Ground-state bootstrap of a Kerr oscillator with four-photon driving

A bosonic mode a has, with no cut-off on the number of quanta,
  H = a†²a² − 2a†a − 0.25(a†⁴ + a⁴) − 0.1(a†³a + a†a³).
Bound its lowest eigenvalue E₀ on both sides.

Bounds, including derived ones, are rounded outwards (lower ones down, upper ones up). Widths and growth factors come from the printed numbers, and keep two significant digits.

Means are taken in a ground state, averaged over a → −a and complex conjugation, so they are real. The equation of motion is
  [a, H] = −a†³ − 0.3a†²a + 2a†a² − 0.1a³ − 2a
For y(m, n) = ⟨a†ᵐaⁿ⟩, stationarity is the recursion
  n y(m + 3, n − 1) − 0.1(m − 3n) y(m + 2, n) + 2(m − n) y(m + 1, n + 1) − 0.1(3m − n) y(m, n + 2) − m y(m − 1, n + 3) + 1.5n(n − 1) y(m + 2, n − 2) + 0.3n(n − 1) y(m + 1, n − 1) + (m − n)(m + n − 3) y(m, n) − 0.3m(m − 1) y(m − 1, n + 1) − 1.5m(m − 1) y(m − 2, n + 2) + n(n − 2)(n − 1) y(m + 1, n − 3) + 0.1n(n − 2)(n − 1) y(m, n − 2) − 0.1m(m − 2)(m − 1) y(m − 2, n) − m(m − 2)(m − 1) y(m − 3, n + 1) + 0.25n(n − 3)(n − 2)(n − 1) y(m, n − 4) − 0.25m(m − 3)(m − 2)(m − 1) y(m − 4, n) = 0
Some of its first cases, as ⟨[O, H]⟩ = 0, are
  O = a²: −0.2⟨a⁴⟩ + 2⟨a†a³⟩ − 0.6⟨a†²a²⟩ − 5⟨a²⟩ − 0.6⟨a†a⟩ = 0
  O = a†a³: ⟨a⁶⟩ + ⟨a†²a⁴⟩ − 0.8⟨a†³a³⟩ − 7⟨a†a³⟩ − 1.8⟨a†²a²⟩ − 6⟨a²⟩ − 0.6⟨a†a⟩ = 0
  O = a⁴: −0.4⟨a⁶⟩ + 8⟨a†a⁵⟩ − 1.2⟨a†²a⁴⟩ − 4⟨a†³a³⟩ + 4⟨a⁴⟩ − 3.6⟨a†a³⟩ − 18⟨a†²a²⟩ − 2.4⟨a²⟩ − 24⟨a†a⟩ − 6 = 0
  O = a†a⁵: ⟨a⁸⟩ − 0.2⟨a†a⁷⟩ + 8⟨a†²a⁶⟩ − 1.4⟨a†³a⁵⟩ − 5⟨a†⁴a⁴⟩ + 12⟨a†a⁵⟩ − 6⟨a†²a⁴⟩ − 30⟨a†³a³⟩ − 6⟨a†a³⟩ − 60⟨a†²a²⟩ − 30⟨a†a⟩ = 0
No operator lowers the ground energy, so ⟨O†[H, O]⟩ ≥ 0:
  O = a: ⟨a⁴⟩ + 0.4⟨a†a³⟩ − 2⟨a†²a²⟩ + 2⟨a†a⟩ ≥ 0
  O = a†: −⟨a⁴⟩ − 0.4⟨a†a³⟩ + 2⟨a†²a²⟩ − 0.6⟨a²⟩ + 2⟨a†a⟩ − 2 ≥ 0
  O = a†a: 4⟨a⁴⟩ + 0.4⟨a†a³⟩ ≥ 0
  O = a²: 2⟨a†a⁵⟩ + 0.8⟨a†²a⁴⟩ − 4⟨a†³a³⟩ + 3⟨a⁴⟩ + 0.6⟨a†a³⟩ + 2⟨a†²a²⟩ ≥ 0
  O = a†²: −2⟨a†a⁵⟩ − 0.8⟨a†²a⁴⟩ + 4⟨a†³a³⟩ − 7⟨a⁴⟩ − 4.6⟨a†a³⟩ + 22⟨a†²a²⟩ − 4.8⟨a²⟩ + 16⟨a†a⟩ − 4 ≥ 0

For a short certificate, H equals −6.8 + v†Gv, where the positive pivots of G's Gaussian elimination show that it is a sum of squares:
  v = (a², a†a, a†², 1), G = [0.368, 0.051, −0.25, −0.399; 0.051, 0.429, −0.151, −1.6205; −0.25, −0.151, 0.203, 0.701; −0.399, −1.6205, 0.701, 6.394], pivots ≈ 0.37, 0.42, 0.0011, 0.15
So E₀ ≥ −6.8.

By themselves, squares O†O with O above degree 2 add nothing, since their leading terms can't cancel. They count in the rows that impose both ⟨O†O⟩ ≥ 0 and ⟨O†[H, O]⟩ ≥ 0. The table has the least and greatest ⟨H⟩ that the constraints allow, for all O up to a degree, from exactly checked semidefinite duals. The width between them is relative to 1.37, the best upper bound's gain over the best coherent state, whose energy is about −3.333.

constraints | free moments | lower | upper | width | seconds
squares only | 5 | −6.62 | none | — | 0.02
both, degree 2 | 6 | −6.62 | −0.45 | 4.5 | 0.05
both, degree 3 | 8 | −5.86 | −1.17 | 3.4 | 0.07
both, degree 4 | 10 | −4.739 | −2.10 | 1.9 | 0.1
both, degree 5 | 12 | −4.70818 | −4.58 | 0.094 | 0.2
both, degree 6 | 14 | −4.70729442 | −4.7011 | 0.0045 | 0.3
both, degree 7 | 16 | −4.70729441 | −4.70729440 | 7.3×10⁻⁹ | 0.6

A trial state with 70 oscillator states gives E₀ ≤ −4.70729440. With constraints left out at degree 6, each bound's distance from the opposite end of the best interval, [−4.70729441, −4.70729440], grows by the factor in brackets:

restriction | lower | upper
O above degree 2 only annihilates | −6.42 (×8.6×10⁷) | −0.45 (×690)
O above degree 2 has at most one creation operator | −5.28 (×2.9×10⁷) | −0.83 (×630)
⟨O†[H, O]⟩ ≥ 0 only to degree 5, stationarity kept | −4.70729442 (×1.0) | −4.7011 (×1.0)
⟨O†O⟩ only to degree 5 | −4.7072981 (×190) | −4.59 (×19)

With ⟨H⟩ at most the trial state's energy, the constraints bound other means, beside uncertified values.

mean of | certified at degree 6 | an optimum with squares only
a†a | [3.58969, 3.58970] | 4.13
a†²a² | [15.46898, 15.46899] | 15.30
a†² + a² | [6.85124, 6.85125] | 3.11

The best coherent state, rounded to a = 1.8, gives E₀ ≤ −3.330. On the Fock states |2⟩, |4⟩, |6⟩, |8⟩, |10⟩,
  H = [−2, −0.4√3, −1.5√10, 0, 0; −0.4√3, 4, −0.4√30, −√105, 0; −1.5√10, −0.4√30, 18, −1.2√14, −3√35; 0, −√105, −1.2√14, 40, −2.4√10; 0, 0, −3√35, −2.4√10, 70],
and the vector (1, 0.37, 0.36, 0.14, 0.1) gives E₀ ≤ −3.97. The ratio ⟨a†²a²⟩/⟨a†a⟩² is in [1.2004, 1.2005], so the quanta are bunched.